Contact forces on a line: energy bounds for AAAABB with masses 6 : 1

Particles on a continuous line, at zero total momentum, have H = Σpᵢ²/2mᵢ − Σgᵢⱼ δ(xᵢ − xⱼ), with ħ = 1, masses m_A = 6 and m_B = 1, and couplings g_AA = 3, g_AB = 4 and g_BB = 1. Like particles are bosons. Bound the bottom E of the spectrum of AAAABB, and test its stability.

Bounds given as decimals are rounded outwards (lower ones down, upper ones up), and decimal values of ε down. Percentages come from the printed numbers.

Pairs. If the kinetic energy is shared out as Σaᵢⱼpᵢⱼ², with pᵢⱼ conjugate to xᵢ − xⱼ, each attractive pair contributes at least −g²/4a. With μ the reduced mass, the naive a = 1/(10μ) drops the pairs' overall motion, and Hall and Post's a = (mᵢ + mⱼ)/(2μΣm) does not. Their optimized version also mixes spectators' momenta into each pᵢⱼ (particles are numbered alphabetically). Percentages are gaps to the best upper bound, relative to its size.
The attractive pairs AA, AB and BB get a = (1/30, 7/60, 1/5) and E ≥ 6 × (−135/2) + 8 × (−240/7) − 5/4 = −19055/28 (123%), or a = (1/13, 49/312, 1/13) and E ≥ 6 × (−117/4) + 8 × (−1248/49) − 13/4 ≥ −382.6 (25%). With p₁₂ = (p₁ − p₂)/2, p₁₅ = (p₁ − p₅)/2 + (25/76)(p₂ + p₃ + p₄) + (13/38)p₆ and p₅₆ = (p₅ − p₆)/2, the shares can be a = (0.073578, 0.16669, 0.054327), rounded down, and E ≥ −380.1 (24%).

Orderings. Cut space into the orderings of the particles, and split each contact's g into shares y and y′ for the two orderings that meet there. In one ordering, give the particles numbers u that step up by y from left to right. Completing the squares |∂ᵢΨ + 2mᵢuᵢΨ|², with Σmu shifted to 0, absorbs those shares and leaves the energy ε = −2[Σmu² − (Σmu)²/Σm], so E ≥ min ε. One choice is y = g/2. Another is Barta's, 2mᵢuᵢ = −∂ᵢ ln ψ for ψ = exp(−Σκᵢⱼ|xᵢ − xⱼ|) with κ = μg, and then ε is ψ's local energy. Mirror images are counted together.
Here κ = 9 (AA), 24/7 (AB) and 1/2 (BB).
ordering | ε for y = g/2 | 2mu from ψ | its ε
AAAABB | −10921/52 | −237/7, −111/7, 15/7, 141/7, 185/14, 199/14 | −339.1
AAABAB | −5266/13 | −237/7, −111/7, 15/7, 89/14, 27, 199/14 | −298.9
AAABBA | −20641/52 | −237/7, −111/7, 15/7, 89/14, 103/14, 237/7 | −259.7
AABAAB | −23305/52 | −237/7, −111/7, −1/2, 9, 27, 199/14 | −285.2
AABABA | −8830/13 | −237/7, −111/7, −1/2, 9, 103/14, 237/7 | −246.0
AABBAA | −1837/4 | −237/7, −111/7, −1/2, 1/2, 111/7, 237/7 | −233.3
ABAAAB | −4969/13 | −237/7, −103/14, −9, 9, 27, 199/14 | −297.9
ABAABA | −2341/4 | −237/7, −103/14, −9, 9, 103/14, 237/7 | −7243/28
BAAAAB | −829/4 | −199/14, −27, −9, 9, 27, 199/14 | −337.1
Halving is limited by AABABA, where u = (0, 3/2, 7/2, 11/2, 15/2, 19/2) and E ≥ −2[805 − 110²/26] = −8830/13 (122%). Barta's choice is limited by AAAABB, and gives E ≥ −339.1 (11%).

Best shares. Maximizing min ε, with y + y′ ≥ g at each contact, is a convex problem, whose solution is rounded here. The last column compares its multipliers with the orderings' probabilities in the best one-term trial state, each rounded so that they add up to 1.
ordering | y | ε | probability
AAAABB | 1.5, 1.5, 1.5, 4.314, 0.5 | −306.7 | 0.239 / 0.223
AAABAB | 1.5, 1.5, 2.765, −0.314, 4.068 | −306.7 | 0.137 / 0.138
AAABBA | 1.5, 1.5, 2.886, 0.5, −0.068 | −306.7 | 0.045 / 0.051
AABAAB | 1.5, 1.225, 1.235, 1.5, 4.166 | −306.7 | 0.125 / 0.128
AABABA | 1.5, 1.334, 1.114, 2.587, −0.166 | −306.7 | 0.042 / 0.047
AABBAA | 1.5, 1.413, 0.5, 1.413, 1.5 | −306.8 | 0.017 / 0.020
ABAAAB | −0.301, 2.775, 1.5, 1.5, 4.212 | −306.7 | 0.152 / 0.155
ABAABA | −0.212, 2.666, 1.5, 2.666, −0.212 | −306.6 | 0.026 / 0.029
BAAAAB | 4.301, 1.5, 1.5, 1.5, 4.301 | −306.7 | 0.217 / 0.209
So E ≥ −306.8, and with six decimals in y, E ≥ −306.67 (0.27%, 0.1 s).

Upper bounds. The state exp(−Σ c × gap between neighbours) is continuous if each rate c depends only on the two groups that the gap separates, and an ordering then has weight Π1/c, as does its mirror image.
Barta's ψ has c = 237/7 (A|AAABB), 199/14 (B|AAAAB), 348/7 (AA|AABB), 577/14 (AB|AAAB), 192/7 (BB|AAAA), 333/7 (AAA|ABB) and 703/14 (AAB|AAB), and the weighted mean of its unrounded ε gives E ≤ −304.4. Rates (35, 13, 51, 42, 26, 48, 52) give −305.52, and a sum of six such terms gives −305.84 (2.4 s).

Result. The same method bounds the fragments, whose energies are the break-up thresholds. For the whole cluster, −306.67 ≤ E ≤ −305.84. The thresholds obey E(AAAAB) ≥ −216.94, E(AAABB) ≥ −155.61, E(AAAA) + E(BB) ≥ −135.25 and E(AAAB) + E(AB) ≥ −108.75, and the rest are no lower than the last, so AAAABB is stable by at least 88.